Six protons in the 0h11/2 shell with a Gaussian force: bounds on the lowest I = 5 level

Six protons occupy one j = 11/2 orbit, a finite basis of 12 states, as in the simplest model of ¹⁵²Yb on a ¹⁴⁶Gd core. In MeV,
H = −2 n₀ − 1.5 n₂ − 0.75 n₄ − 0.12 n₆ + 0.43 n₈ + 1.3 n₁₀,
where n_J counts the pairs of angular momentum J = 0, 2, …, 10. The pair energies come, scaled and rounded, from an attraction ∝ exp(−r²/μ²) in even partial waves, and a repulsion half as strong in odd ones, with μ = 2 in units of the oscillator length. Bound E, the lowest of the three levels with total spin I = 5.

Bounds are rounded outwards (lower ones down, upper ones up), and the certificate's collected terms down. Gaps and percentages come from the printed numbers.

⟨H⟩ depends only on the mean n_J ≥ 0, so minimizing it under any conditions that every state obeys bounds E from below. There are 6·5/2 = 15 pairs, so E ≥ 15·(−2) = −30. Written as a sum over pairs, I² fixes X = 6 n₂ + 20 n₄ + 42 n₆ + 72 n₈ + 110 n₁₀ at I(I + 1) + 6·4·j(j + 1) = 30 + 858 = 888. These sum rules give −3.36, at n₀ = 381/55 and n₁₀ = 444/55.

The square of the rank-k multipole operator (k = 2, …, 11) can't be negative. Recoupled into pairs, it is G_k = 6 + 2 Σ R_k(J) n_J ≥ 0, with R_k(J) = −12{11/2 11/2 J; 11/2 11/2 k} (a 6j symbol). With v particles unpaired (the seniority), the quasi-spin Casimir gives n₀ = (6 − v)(8 − v)/24. The levels divide into 2 with v = 4 and 1 with v = 6, so n₀ ≤ 1/3.

Of these 11 inequalities the minimum violates six. Each step imposes the violated one that raises the bound most. Only the closest runners-up are named, and bounds come from the unrounded minima.
1. G₃ = 6 − (6006 n₀ + 3198 n₂ − 1058 n₄ − 2730 n₆ + 294 n₈ + 2574 n₁₀)/3003 is −14.8 there. Imposing G₃ ≥ 0 gives E ≥ 0.10, at n₀ ≈ 2.54, n₆ ≈ 0.301 and n₈ ≈ 12.16. In its place, G₁₁ (which was −7.9) would give −0.28, n₀ ≤ 1/3 would give −1.13 and G₅ (which was −13) would give −1.19.
2. Imposing n₀ ≤ 1/3 gives E ≥ 0.46, at n₀ = 1/3, n₂ ≈ 3.17, n₈ ≈ 10.40 and n₁₀ ≈ 1.09. In its place, G₇ (which was −8.5) would give 0.30, G₉ (which was −1.3) would give 0.15 and G₂ (which was −1.5) would give 0.14.
3. G₈ = 6 + (4862 n₀ − 2482 n₂ + 1921 n₄ − 1335 n₆ − 1173 n₈ − 77 n₁₀)/2431 is −1.6 there. Imposing G₈ ≥ 0 gives E ≥ 0.56, at n₀ = 1/3, n₂ ≈ 2.94, n₄ ≈ 0.891, n₈ ≈ 8.92 and n₁₀ ≈ 1.91. In its place, G₆ (which was −1.0) would give 0.51.
4. G₆ = 6 + (4862 n₀ − 1258 n₂ − 425 n₄ + 1203 n₆ − 1335 n₈ − 803 n₁₀)/2431 is −0.54 there. Imposing G₆ ≥ 0 gives E ≥ 0.58, at n₀ = 1/3, n₂ ≈ 3.047, n₄ ≈ 0.8075, n₆ ≈ 0.4572, n₈ ≈ 8.017 and n₁₀ ≈ 2.337.
Now all 11 hold. For a certificate, subtract the conditions with rounded multipliers, collect terms, and give all 15 pairs the lowest coefficient:
H ≥ H − 0.1952 G₃ − 0.4115 (1/3 − n₀) − 0.05422 G₈ − 0.03417 G₆ − 0.02596 (X − 888)
≥ 21.2137 − 1.3749 n₀ − 1.3749 n₂ − 1.3749 n₄ − 1.3750 n₆ − 1.3751 n₈ − 1.3753 n₁₀
≥ 21.2137 − 15·1.3753 ≥ 0.58.
Leaving out one group at a time, the linear program falls to −0.98 without the odd-rank G_k, to 0.37 without seniority and to 0.46 without the even-rank G_k.

Trial states in this sector bound E from above. One of greatest G₂, with n_J ≈ 0.33, 1.39, 2.79, 3.30, 2.76, 4.42, gives E ≤ 1.70. The best I = 5 vector in 42 determinants (7 ms), with n_J ≈ 0.33, 1.59, 2.51, 2.25, 4.75, 3.56, gives E ≤ 1.47. The best vector's excess of 0.89 MeV over 0.58 comes from the certificate's terms (multiplier times value in the unrounded state), led by 0.1952·3.06 for G₃ (67%), 0.05422·3.39 for G₈ (21%) and 0.03417·2.73 for G₆ (10%). The other 2% is rounding and smaller terms.

For O of the form a†a†a† (T1) or a†a†a (T2), the three-body terms of O†O + OO† ≥ 0 cancel, which leaves 28 matrix conditions on the n_J, of size ≤ 6. Step 4 violates 19, above all T1 at rank 3/2. That one implies −33 n₀ − 33 n₂ + 43 n₄ + 145 n₆ − 33 n₈ − 33 n₁₀ ≥ 0, where step 4 has −352, and this cut alone gives 0.67. With all 28, a minimum (uncertified) has n_J ≈ 0.33, 2.65, 2.02, 1.95, 3.56, 4.49.
conditions | E ≥ | gap | time
sum rules | −3.36 | 206% | <1 ms
linear program | 0.58 | 38% | <1 ms
+ T1 | 0.77 | 30% | 20 ms
+ T2 | 0.96 | 22% | 40 ms
Gaps to the upper bound are shares of the 2.35 MeV of binding below 3.82, the mean energy of all states. So 0.96 ≤ E ≤ 1.47 MeV, with the lower bound from the T2 row, whose own certificate isn't printed.

Nearby spins have these numbers of levels, two lower bounds and upper bound.
I | levels | linear program | + T1, T2 | E ≤
0 | 3 | −0.44 | −0.27 | −0.26
2 | 4 | −0.22 | 0.16 | 0.31
3 | 3 | 0.12 | 0.52 | 1.24
4 | 6 | 0.16 | 0.51 | 0.85
5 | 3 | 0.58 | 0.96 | 1.47
6 | 7 | 0.75 | 1.07 | 1.48
7 | 4 | 1.26 | 1.62 | 2.15
8 | 6 | 1.55 | 1.87 | 2.20
The ground state lies at or below −0.26. Run on all 17 possible spins, listed or not, the linear program proves that it has I = 0, the least bound among the rest being −0.22 at I = 2.